A two-dimensional exciton in a cavity of radius 0.5: a lower bound from the local energy, built term by term

Particles 1 and 2 move in the xy plane with masses 1 and 5 and charges −1 and 1, around a fixed centre. The distances of 1 and 2 from the centre are a and b, and from each other u. Throughout, ∇² stands for Σ∇ᵢ²/mᵢ and ∇f·∇g for Σ∇ᵢf·∇ᵢg/mᵢ, summed over the moving particles. A hard wall confines them to a ≤ 0.5 and b ≤ 0.5. E is the ground-state energy. In units with ħ = 1, in which the Coulomb energy of unit charges at unit distance is 1,
  H = −∇²/2 + V, with V = −1/u.
A large variational calculation gives E ≈ 7.971 (computed). The task is to prove a lower bound without a basis set.

The configurations are |a − b| ≤ u ≤ a + b, with a ≤ 0.5 and b ≤ 0.5. The cosines of the triangle's angles at 1, 2 and the centre are c₁ = (a² + u² − b²)/(2au), c₂ = (b² + u² − a²)/(2bu) and c = (a² + b² − u²)/(2ab). The lowest state is unique and has no nodes, so it is a function of a, b and u. With Δ = ∇²,
  |∇a|² = 1, |∇b|² = 1/5, |∇u|² = 6/5, ∇a·∇b = 0, ∇a·∇u = c₁, ∇b·∇u = c₂/5, Δa = 1/a, Δb = 1/(5b), Δu = 6/(5u).

The local energy of φ = exp(−S) is
  W = Hφ/φ = V + ΔS/2 − |∇S|²/2.
For any state ψ of this form, integration by parts gives ⟨ψ|H − W|ψ⟩ = ∫|∇ψ − ψ∇φ/φ|²/2 ≥ 0, so E ≥ inf W (Barta's inequality). Here S must be finite inside the region. It may have cusps, but no kink across a surface, which would add a delta function to W. W is concave in the coefficients of S, so optimizing them is a convex problem with one constraint for each configuration, and only a few constraints are active. Adding a multiple of f to S changes W at the rate Δf/2 − ∇S·∇f. It can raise the best bound by at most its coefficient times the sum of these rates, weighted by the active constraints' Lagrange multipliers. Limits are for ε → 0⁺. Where W diverges, the constraint is that its leading coefficient is not negative, and the rates are those of that coefficient. The rates use the printed coefficients. Multipliers and optimized values are only computed. The multipliers add up to 1, apart from those where W diverges, and negligible ones are left out. “Proved” means that W ≥ the bound, with its denominators cleared, was verified rigorously for all configurations by Bernstein subdivision. Proved bounds are rounded down, and the gaps and their percentages come from the bounds and E as printed.

Start with S = αu + β ln(0.25 − a²) + γ ln(0.25 − b²), for which
  W = (3α − 5)/(5u) − 3α²/5 − 2β/(0.25 − a²) + 2αβac₁/(0.25 − a²) − 2(β² + β)a²/(0.25 − a²)² − 2γ/(5(0.25 − b²)) + 2αγbc₂/(5(0.25 − b²)) − 2(γ² + γ)b²/(5(0.25 − b²)²).
With γ = −1, β = −1 and α = 1.67, E ≥ 5.7 is proved, which leaves a gap of 2.3 to the computed E.
At the optimum, the active constraints are:
  (1) a = 0.27, b = 0.27, u = 0.54 (in line on opposite sides of the centre): multiplier 1
  (2) a = ε, b = ε, u = ε (both at the centre, 60° apart as seen from the centre): εW → 3α/5 − 1, multiplier 7.5
  (3) a = 0.2 − ε, b = 0.5 − ε, u = 0.3 (particle 2 at the wall, in line on the same side of the centre): ε²W → −γ²/10 − γ/10, multiplier 3.3
  (4) a = 0.5 − ε, b = 0.2 − ε, u = 0.3 (particle 1 at the wall, in line on the same side of the centre): ε²W → −β²/2 − β/2, multiplier 3.3
Constraint (1) lies on a = b, u = 2b, where
  W = (3α − 5)/(10b) − 8(5β + γ)/(5(1 − 4b²)) − 32(5β + γ)b²/(5(1 − 4b²)²) − (α − 8βb/(1 − 4b²))²/2 − (α − 8γb/(1 − 4b²))²/10.

Each new term comes from a scan of simple ones, with constants sized from the variational wave function. Every candidate in turn is added, with all the coefficients roughly optimized, and one is picked by how much of the gap it closes, with a penalty for a long Δf. The other candidates shown are sampled afterwards, favouring those that gain, but leaving out any that beat it or nearly tie. Pairs of the candidates shown are tried too, though some may be skipped. A pair is kept only if it looks clearly better than those tried that include the term picked and have no tiny coefficient. The search also tries dropping a term that it added earlier, or changing any constant in it. These tries are reported only when they are adopted.

Round 1. About 180 candidates are tried for a term δf, including these:
  f = b²u², Δf = 24b²/5 + 4u²/5 + 8buc₂/5.
  f = ln(0.3 + a − b + u), Δf = 1/(a(0.3 + a − b + u)) − 1/(5b(0.3 + a − b + u)) + 6/(5u(0.3 + a − b + u)) − 2(6 + 5c₁ − c₂)/(5(0.3 + a − b + u)²). It makes εW → −δ/7 at a = 0.2 + ε, b = ε, u = 0.2, and εW → 5δ/3 at a = ε, b = 0.2 + ε, u = 0.2, so δ = 0.
  f = ln(0.1 + u²), Δf = 48/(1 + 10u²)².
  f = ln(0.05 + (b − u)²), Δf = 2(b − u)/(5b(0.05 + (b − u)²)) − 12(b − u)/(5u(0.05 + (b − u)²)) + 2(7 − 2c₂)/(5(0.05 + (b − u)²)) + 4(2c₂ − 7)(b − u)²/(5(0.05 + (b − u)²)²). It makes εW → −4δ/9 at a = 0.2 + ε, b = ε, u = 0.2, so δ ≤ 0.
  f = a²/(0.2 + a + b + u), Δf = 4/(0.2 + a + b + u) − a²/(5b(0.2 + a + b + u)²) − 6a²/(5u(0.2 + a + b + u)²) − a(5 + 4c₁)/(0.2 + a + b + u)² + 4a²(6 + 5c₁ + c₂)/(5(0.2 + a + b + u)³). It makes εW → −δ/90 at a = 0.2 + ε, b = ε, u = 0.2, so δ ≤ 0.
  f = ln(1 + a − b + u), Δf = 1/(a(1 + a − b + u)) − 1/(5b(1 + a − b + u)) + 6/(5u(1 + a − b + u)) − 2(6 + 5c₁ − c₂)/(5(1 + a − b + u)²). It makes εW → −δ/14 at a = 0.2 + ε, b = ε, u = 0.2, and εW → δ/2 at a = ε, b = 0.2 + ε, u = 0.2, so δ = 0.
  f = b²/(a + u), Δf = 4/(5(a + u)) − b²/(a(a + u)²) − 6b²/(5u(a + u)²) − 4bc₂/(5(a + u)²) + 2b²(11 + 10c₁)/(5(a + u)³). It makes εW → −δ/2 at a = ε, b = 0.2 + ε, u = 0.2, so δ ≤ 0.
With all the coefficients optimized again:
  f | rates at (1), (2), (3), (4) | weighted sum | best δ | bound
  b²u² | −0.19, 0, 0, 0 | −0.19 | −0.54 | 5.82
  ln(0.1 + u²) | −14, 0, 0, 0 | −14 | −0.032 | 6.20
  ln(0.05 + (b − u)²) | −19, 0, 0, 0 | −19 | −0.015 | 6.04
  a²/(0.2 + a + b + u) | −0.57, 0, 0, 0 | −0.57 | −0.21 | 5.86
  b²/(a + u) | 1.1, 0.28, 0, 0 | 3.2 | no gain (meaning under about 1% of what is left to gain)
Keep ln(0.1 + u²), so that S = αu + β ln(0.25 − a²) + γ ln(0.25 − b²) + δ ln(0.1 + u²).
With δ = −0.032, γ = −1, β = −1 and α = 1.67, E ≥ 6.19 is proved, which leaves a gap of 1.8.
At the optimum, the active constraints are:
  (1) a = 0.24, b = 0.24, u = 0.48 (in line on opposite sides of the centre): multiplier 0.53
  (2) a = 0.18, b = 0.08, u = 0.1 (in line on the same side of the centre): multiplier 0.47
  (3) a = 0.2 − ε, b = 0.5 − ε, u = 0.3 (particle 2 at the wall, in line on the same side of the centre): ε²W → −γ²/10 − γ/10, multiplier 12
  (4) a = 0.5 − ε, b = 0.2 − ε, u = 0.3 (particle 1 at the wall, in line on the same side of the centre): ε²W → −β²/2 − β/2, multiplier 8.3
  (5) a = ε, b = ε, u = ε (both at the centre, 60° apart as seen from the centre): εW → 3α/5 − 1, multiplier 1.2
Constraint (1) lies on b = a, u = 2a, where
  W = (3α − 5)/(10a) − 8(5β + γ)/(5(1 − 4a²)) − 32(5β + γ)a²/(5(1 − 4a²)²) + 12δ/(5(0.1 + 4a²)) − 48δa²/(5(0.1 + 4a²)²) − (α − 8βa/(1 − 4a²) + 4δa/(0.1 + 4a²))²/2 − (α − 8γa/(1 − 4a²) + 4δa/(0.1 + 4a²))²/10.

Round 2. About 180 candidates are tried for a term ηf, including these:
  f = (a − b)²/(0.1 + u)², Δf = 2(a − b)/(a(0.1 + u)²) − 2(a − b)/(5b(0.1 + u)²) + 12/(5(0.1 + u)²) − 12(a − b)²/(5u(0.1 + u)³) + 8(a − b)(c₂ − 5c₁)/(5(0.1 + u)³) + 36(a − b)²/(5(0.1 + u)⁴). It makes εW → −4η/9 at a = 0.2 + ε, b = ε, u = 0.2, so η ≤ 0.
  f = b²/(1 + a + u), Δf = 4/(5(1 + a + u)) − b²/(a(1 + a + u)²) − 6b²/(5u(1 + a + u)²) − 4bc₂/(5(1 + a + u)²) + 2b²(11 + 10c₁)/(5(1 + a + u)³). It makes εW → −η/72 at a = ε, b = 0.2 + ε, u = 0.2, so η ≤ 0.
  f = 1/(0.2 + a + b + u), Δf = −1/(a(0.2 + a + b + u)²) − 1/(5b(0.2 + a + b + u)²) − 6/(5u(0.2 + a + b + u)²) + 4(6 + 5c₁ + c₂)/(5(0.2 + a + b + u)³). It makes εW → −5η/18 at a = 0.2 + ε, b = ε, u = 0.2, so η ≤ 0.
  f = u²/(0.1 + a + b), Δf = 24/(5(0.1 + a + b)) − u²/(a(0.1 + a + b)²) − u²/(5b(0.1 + a + b)²) − 4u(5c₁ + c₂)/(5(0.1 + a + b)²) + 12u²/(5(0.1 + a + b)³). It makes εW → −2η/45 at a = 0.2 + ε, b = ε, u = 0.2, so η ≤ 0.
  f = ln(2 + a + b + u), Δf = 1/(a(2 + a + b + u)) + 1/(5b(2 + a + b + u)) + 6/(5u(2 + a + b + u)) − 2(6 + 5c₁ + c₂)/(5(2 + a + b + u)²). It makes εW → η/24 at a = 0.2 + ε, b = ε, u = 0.2, so η ≥ 0.
  f = a⁴, Δf = 16a².
One more from the sample is left out, because its weighted sum of rates is unreliable.
With all the coefficients optimized again:
  f | rates at (1), (2), (3), (4), (5) | weighted sum | best η | bound
  (a − b)²/(0.1 + u)² | 3.6, −24, 0, 0, 0 | −9.4 | −0.0074 | 6.26
  b²/(1 + a + u) | 0.13, 0.36, 0, 0, 0 | 0.24 | no gain
  1/(0.2 + a + b + u) | 7.6, 12, 0, 0, −30 | −26 | no gain
  u²/(0.1 + a + b) | −4.3, 3.7, 0, 0, 0 | −0.54 | −0.087 | 6.23
  ln(2 + a + b + u) | −2.31, 1.12, 0, 0, 0.6 | 0.022 | no gain
  a⁴ | 0.24, 0.18, 0, 0, 0 | 0.21 | 1.1 | 6.39
Keep a⁴, so that S = αu + β ln(0.25 − a²) + γ ln(0.25 − b²) + δ ln(0.1 + u²) + ηa⁴.
With η = 1, δ = −0.03, γ = −1, β = −0.99 and α = 1.67, E ≥ 6.34 is proved, which leaves a gap of 1.6.
The search went further, but those steps are left out, as each gained little or was not proved.

In all, S = 1.67u − 0.99 ln(0.25 − a²) − ln(0.25 − b²) − 0.03 ln(0.1 + u²) + a⁴
gives E ≥ 6.34. The gap is 72% of the first one.